Weighted clusters for the spin-1/2 XXZ model on a six-coordinated tetragonal net, J = (1, 1), Δ = −0.25

Spins 1/2 sit on an infinite six-coordinated tetragonal net. Its 3D cell has four sites (A1 to A4), and A4(−1,0,1) is A4 shifted by (−1,0,1) cells. Each cell's twelve bonds form two symmetry classes:
class 1, J₁ = 1: A1–A4(−1,0,1), A1–A4(−1,0,−1), A2–A3(0,−1,1), A2–A3(0,−1,−1) (making chains)
class 2, J₂ = 1: A1–A2, A1–A2(0,0,1), A1–A3, A1–A3(0,0,1), A2–A4, A2–A4(0,0,−1), A3–A4, A3–A4(0,0,−1) (making one-dimensional strands)
H = Σ J (SˣᵢSˣⱼ + SʸᵢSʸⱼ + Δ SᶻᵢSᶻⱼ) counts each bond once, with Δ = −0.25 and ħ = 1. Bound the ground-state energy per site, e.

Bounds are rounded outwards (lower ones down, upper ones up). Unless stated otherwise, gaps and percentages come from the printed numbers.

Let t₁, t₂ be the means of ⟨SˣSˣ + SʸSʸ⟩ over each class and z₁, z₂ those of ⟨SᶻSᶻ⟩ over each class. Then e = t₁ + 2t₂ − 0.25 z₁ − 0.5 z₂. One bond splits by its total Sᶻ, with levels −0.4375, 0.5625, −0.0625. Term by term, e ≥ −3 × 0.4375 = −1.3125.

Any state bounds e from above. These repeat a unit along the given cell vectors, perhaps with commuting or disjoint gates on top, so that interval arithmetic can evaluate them on the infinite lattice.
optimized unit | repeated by | e ≤
eight unentangled spins | (1,1,0) (1,−1,0) (0,0,1) | −0.75 + 10⁻⁶
eight spins with 24 commuting gates exp(−iθSᶻSᶻ), one a bond, in local axes | (1,1,0) (1,−1,0) (0,0,1) | −0.7707
one 14-site and one 10-site cluster | (1,1,1) (1,−1,1) (0,0,3) | −0.7628
one 14-site and one 10-site cluster joined by six 4-site gates | (1,1,1) (1,−1,1) (0,0,3) | −0.7691

For Anderson's cluster bound, spread one cell's total couplings, 4 for t₁, 8 for t₂, −1 for z₁ and −2 for z₂, over the matching terms in a cluster, to make an operator W. Averaged over its symmetry copies, ⟨W⟩ = 4e in the ground state, so e ≥ λ/4 for its lowest eigenvalue λ. The weights can be tuned, and other terms added with weights that cancel over equivalent places, since neither changes that average. These are six of 50 clusters tried with tuned weights, each the best trade-off of bound and simplicity in its size range, except V, picked as a weaker contrast:
I, a class-1 bond with four of its ten neighbours: A1, A4(−1,0,1), A2(0,0,1), A3(0,0,1), A2(−1,0,1), A3(−1,0,1)
II, A1 with its six neighbours and one further site: A1, A2, A3, A2(0,0,1), A3(0,0,1), A4, A4(−1,0,1), A4(−1,0,−1)
III, A1 with its six neighbours and three further sites: A1, A2, A3, A2(0,0,1), A3(0,0,1), A4, A4(−1,0,1), A4(−1,0,−1), A1(1,0,1), A1(1,0,−1)
IV, a class-2 bond with its ten neighbours: A1, A2, A3, A4, A1(0,0,−1), A2(0,0,1), A3(0,0,1), A4(0,0,−1), A3(0,−1,1), A4(−1,0,−1), A3(0,−1,−1), A4(−1,0,1)
V, a hexagon with six of its 22 neighbours: A1, A2, A1(0,0,−1), A4(−1,0,0), A2(−1,0,0), A4(−1,0,−1), A3, A3(−1,0,0), A4, A1(−1,0,0), A4(0,0,−1), A1(−1,0,−1)
VI, a class-2 bond with its ten neighbours and two further sites: A1, A2, A3, A4, A1(0,0,−1), A2(0,0,1), A3(0,0,1), A4(0,0,−1), A3(0,−1,1), A4(−1,0,−1), A3(0,−1,−1), A4(−1,0,1), A3(0,0,−1), A4(0,0,1)

The table has certified lower bounds on e, with the number of free weights in brackets. The gap is from a row's best bound to the best trial state's energy, relative to that energy's magnitude, 0.7707.
cluster | sites | bonds by class | equal weights | tuned weights | added pair terms | added four-site terms | gap | seconds
I | 6 | 1+4 | −0.8847 | none free | none free | none free | 15% | 0.2
II | 8 | 2+8 | −0.8477 | −0.8354 (2) | −0.8337 (4) | −0.8337 (18) | 8.2% | 0.9
III | 10 | 4+8 | −0.8252 | none free | −0.8211 (2) | −0.8211 (3) | 6.5% | 2
IV | 12 | 4+12 | −0.8262 | −0.8095 (14) | −0.8085 (38) | not run | 4.9% | 4
V | 12 | 2+16 | −0.8753 | −0.8446 (2) | −0.8347 (6) | not run | 8.3% | 2
VI | 14 | 4+16 | −0.8313 | −0.8067 (18) | −0.8022 (58) | not run | 4.1% | 37
On VI, tuned weights close 41% of the gap from −0.8313 and added pair terms 7.4%. The 10 sites of III beat the 12 of V by 0.0136.

Number the sites of IV from 1 to 12. Each row's terms share its weight evenly.
for | terms | equal weight | mean in a ground state of that W | tuned weight
t₁ | 1–10, 2–9 | 2 | −0.305 | 2
t₁ | 1–12, 2–11 | 2 | −0.305 | 2
t₂ | 1–2 | 2/3 | −0.240 | 6.6
t₂ | 1–3, 2–4 | 4/3 | −0.253 | 0.5
t₂ | 1–6, 2–5 | 4/3 | −0.274 | 0.47
t₂ | 1–7, 2–8 | 4/3 | −0.274 | 0.47
t₂ | 3–4 | 2/3 | −0.271 | 0.02
t₂ | 3–5, 4–6 | 4/3 | −0.302 | −0.04
t₂ | 3–8, 4–7 | 4/3 | −0.302 | −0.02
z₁ | 1–10, 2–9 | −0.5 | −0.056 | −0.5
z₁ | 1–12, 2–11 | −0.5 | −0.056 | −0.5
z₂ | 1–2 | −1/6 | −0.015 | −5.55
z₂ | 1–3, 2–4 | −1/3 | −0.021 | 1.15
z₂ | 1–6, 2–5 | −1/3 | −0.031 | 1.18
z₂ | 1–7, 2–8 | −1/3 | −0.031 | 1.18
z₂ | 3–4 | −1/6 | −0.034 | −0.02
z₂ | 3–5, 4–6 | −1/3 | −0.056 | 0.03
z₂ | 3–8, 4–7 | −1/3 | −0.056 | 0.03
Equal weights let t₂ be −0.302 on 3–8 but −0.240 on the equivalent 1–2. Tuning gives these two terms the weights −0.010 and 6.6, and both means become −0.278 in a mixture of the tuned W's lowest states. For total Sᶻ = 0, 1, 2, 3, 4, W's lowest levels are −3.2378, −3.2384, −3.2258, −3.1456, −2.9224, and no other sector goes below the least of them. With these rounded weights, interval Cholesky factorization proves W ≥ −3.2384, so e ≥ −0.8096. The table's −0.8095 comes from a separate certificate, with the weights tuned to seven decimals.

That optimum still tells apart operators that the lattice makes equivalent. Added terms equalize the sets (a) and (b) in turn, each the best of up to four tried, using six of the 24 further free weights.
set | added terms | mean just before its turn | weight
(a) | Sᶻ₁Sᶻ₉, Sᶻ₂Sᶻ₁₀ | −0.015 | 0.25
(a) | Sᶻ₃Sᶻ₁₀, Sᶻ₄Sᶻ₉ | −0.025 | −0.09
(a) | Sᶻ₅Sᶻ₁₁, Sᶻ₆Sᶻ₁₂ | −0.026 | −0.08
(a) | Sᶻ₇Sᶻ₁₂, Sᶻ₈Sᶻ₁₁ | −0.026 | −0.08
(b) | Sᶻ₁Sᶻ₁₁, Sᶻ₂Sᶻ₁₂ | −0.015 | 0.24
(b) | Sᶻ₃Sᶻ₁₂, Sᶻ₄Sᶻ₁₁ | −0.029 | −0.1
(b) | Sᶻ₅Sᶻ₉, Sᶻ₆Sᶻ₁₀ | −0.022 | −0.07
(b) | Sᶻ₇Sᶻ₁₀, Sᶻ₈Sᶻ₉ | −0.022 | −0.07
The 18 earlier weights are now 1.94, 2.06, 6.43, 0.6, 0.68, 0.68, 0.01, −0.2, −0.2, −0.44, −0.56, −5.37, 1.05, 1.01, 1.02, −0.05, 0.17, 0.17. With this rounding, W ≥ −3.2353, so e ≥ −0.8089, a gain of 0.0007. With unrounded weights, the two steps bring 56% and 44% of the gain. The table's −0.8085 comes from a separate certificate, with all 38 free weights tuned to seven decimals.

The best lower bound is the table's entry for VI with added pair terms, whose certificate isn't printed. So −0.8022 ≤ e ≤ −0.7707, which is 0.0207 to 0.0522 below the unentangled state's −0.75. Quantum Monte Carlo on 768 sites at temperature 1/40 gives an uncertified −0.7746 ± 0.0002, 88% of the way from the lower bound to the upper.
uncertified mean | optimum of cluster VI | best trial state | difference × coefficient in e
t₁ | −0.2730 | −0.2615 | 0.0115
t₂ | −0.2750 | −0.2615 | 0.0270
z₁ | −0.0257 | −0.0181 | −0.0019
z₂ | −0.0286 | −0.0181 | −0.0053
The last column adds up to 0.0313, which differs from cluster VI's gap of 0.0315 owing to rounding.

Retuning cluster IV, without added terms, at other values of Δ gives these bounds, beside its uncertified means:
Δ | e ≥ | t₁ | t₂ | z₁ | z₂
−0.85 | −0.7608 | −0.28 | −0.27 | −0.03 | −0.02
−0.65 | −0.7756 | −0.28 | −0.28 | −0.03 | −0.03
−0.45 | −0.7918 | −0.28 | −0.28 | −0.03 | −0.03
−0.05 | −0.8288 | −0.28 | −0.28 | −0.03 | −0.04
0.15 | −0.8502 | −0.28 | −0.28 | −0.03 | −0.04
0.55 | −0.9024 | −0.28 | −0.27 | −0.04 | −0.05
Used as a trial state at another Δ, the original ground state has energy e + (z₁ + 2z₂)(Δ + 0.25), which can't be below that row's bound. Since e ≤ −0.7707, Δ = 0.55 gives z₁ + 2z₂ ≥ (−0.9024 + 0.7707)/0.8 ≥ −0.165 and Δ = −0.85 gives z₁ + 2z₂ ≤ (−0.7608 + 0.7707)/(−0.6) ≤ −0.016.